Barta bounds for the even (0,2) level of charges 3 and 2 in a plane at R = 3

An electron in ℝ² has H = −½Δ − 3/r_A − 2/r_B in atomic units, with A and B fixed 3 apart. With ξ = (r_A+r_B)/3 and η = (r_B−r_A)/3, the even (0,2) state is f(ξ)g(η), where f has no node and g has 2 nodes. We enclose its energy E without any integral.

Bounds are rounded outwards (lower ones down, upper ones up). Gaps come from the printed bounds.

For E = −(2/9)p², 2r_Ar_B(H−E) acts on fg as the sum of
X = −(ξ²−1)∂² − ξ∂ + p²(ξ²−1) − 15ξ and Y = −(1−η²)∂² + η∂ + p²(1−η²) − 3η.
X's lowest eigenvalue α and Y's third β grow with p and cancel at this level, so α + β ≥ 0 at some p proves E ≥ −(2/9)p². Barta's inequality, applied between the nodes, keeps them within the ranges of Xf/f and Yg/g for trial functions with the right numbers of nodes. These ratios have poles unless Xf and Yg vanish at the nodes.

From below, take p = 3.68, t = (ξ−1)/(ξ+1) in [0,1), and f = (ξ+1)^(1.54) e^(−3.68ξ)h(t). Then Xf/f has the term (7.36×2.04 − 15)ξ ≥ 0.0144, and the rest is −12.104 − 1.602t − [t(1−t)²h″ + (0.5 − 13.64t − 1.58t²)h′]/h. Put h = exp(∫v dt) with v = 0.12. That makes the rest
−12.164 + 0.021t + 0.218t² − 0.014t³,
which runs from −12.164 at t = 0 to −11.940 at 1. Adding the ξ term's 0.0144, α ≥ −12.15.
Put g = (η+0.89)(η−0.92)exp(∫v dη) with v = ℓ + (η+0.89)(η−0.92)(−0.74 − 0.19η), where ℓ ≈ 0.394 + 2.227η has the least degree that makes Yg vanish at −0.89 and 0.92. Then Yg/g = 13.542 − 3η − 13.542η² − (1−η²)(3.404 + 3.339η + 3.743η² − 3.911η³ − 0.374η⁴ + 0.279η⁵ + 0.036η⁶) + η(1.000 + 2.404η − 0.734η² − 0.19η³) − (−2.369 − 4.657η − 9.711η² + 2.949η³ + 0.76η⁴), the last bracket coming from differentiating the factor (η+0.89)(η−0.92). That is
12.508 − 0.682η − 1.766η² + 3.567η³ + 3.168η⁴ − 4.190η⁵ − 0.411η⁶ + 0.279η⁷ + 0.036η⁸,
whose turning and end values are 14.561 at η = −1, 12.220 at −0.61, 12.560 at −0.14, 12.216 at 0.42, 12.599 at 0.90 and 12.509 at 1. So β ≥ 12.21, α + β ≥ 0.06, and E ≥ −(2/9)(3.68)² ≥ −3.010. Here and below, coefficients are shown rounded, but each step and value uses the exact ones.

From above, take p = 3.621, and f = (ξ+1)^(1.5712) e^(−3.621ξ)h(t). Then Xf/f has the term (7.242×2.0712 − 15)ξ ≤ −0.0003696, and the rest is −12.1642 − 1.6831t − [t(1−t)²h″ + (0.5 − 13.3416t − 1.6424t²)h′]/h. Put h = exp(∫v dt) with v = 0.1123. That makes the rest
−12.2204 − 0.1974t + 0.2097t² − 0.0126t³,
whose turning and end values are −12.2204 at t = 0, −12.2683 at 0.49 and −12.2207 at 1. Adding the ξ term's −0.0003696, α ≤ −12.220.
Put g = (η+0.8597)(η−0.9181)exp(∫v dη) with v = ℓ + (η+0.8597)(η−0.9181)(−0.7391 + 0.0352η), where ℓ ≈ 0.5808 + 1.9376η has the least degree that makes Yg vanish at −0.8597 and 0.9181. Then Yg/g = 13.1116 − 3η − 13.1116η² − (1−η²)(3.3082 + 3.0647η + 2.1941η² − 2.8130η³ + 0.6868η⁴ − 0.0522η⁵ + 0.0012η⁶) + η(1.1641 + 1.9530η − 0.7412η² + 0.0352η³) − (−2.3617 − 5.5099η − 7.6959η² + 2.9605η³ − 0.1408η⁴)
= 12.1651 + 0.6093η − 2.3487η² + 2.1760η³ + 1.6833η⁴ − 2.7608η⁵ + 0.6856η⁶ − 0.0522η⁷ + 0.0012η⁸,
whose turning and end values are 12.2141 at η = −1, 10.7821 at −0.73, 12.2126 at 0.18, 12.1838 at 0.50, 12.2187 at 0.83 and 12.1589 at 1. So β ≤ 12.219, α + β ≤ −0.001, and E ≤ −(2/9)(3.621)² ≤ −2.913.

At p = 3.68, α's floor −12.15 becomes −13.70 without the coefficient 0.12. At p = 3.68, β's floor 12.21 becomes 11.32 with the node −0.89 at −0.94, 10.63 with the node −0.89 at −0.84, 6.42 with the node 0.92 at 0.87, −5.85 with the node 0.92 at 0.97, 11.24 without the coefficient −0.74 and 12.00 without the coefficient −0.19. Without (ξ+1)^(1.54), Xf/f would fall like −11.32ξ and give no bound.

Tuning p, the nodes and the polynomials in the two exponents, of the listed degrees in t and η, gives these bounds on E. It starts from a fit to the finite-difference results below. The slack is how far the floors lie under α and β at the true p.
degrees | lower | upper | gap/(−E) | slack under α, β | time
0, 2 | −3.56 | −2.72 | 29% | 2, 0.8 | 70 ms
0, 3 | −3.35 | −2.89 | 16% | 2, 0.2 | 60 ms
1, 4 | −2.976 | −2.915 | 2.1% | 0.0005, 0.1 | 80 ms
1, 5 | −2.946 | −2.932 | 0.48% | 0.0005, 0.02 | 70 ms
2, 6 | −2.9420 | −2.9350 | 0.24% | 5×10⁻⁵, 0.01 | 80 ms
3, 8 | −2.93956 | −2.93891 | 0.022% | <10⁻⁶, 0.001 | 0.1 s
4, 10 | −2.939234 | −2.939159 | 0.0026% | <10⁻⁶, 0.0002 | 0.1 s

Finite differences, uncertified, give E ≈ −2.93919 and α = −β ≈ −12.21, with g vanishing at η ≈ −0.863 and 0.918.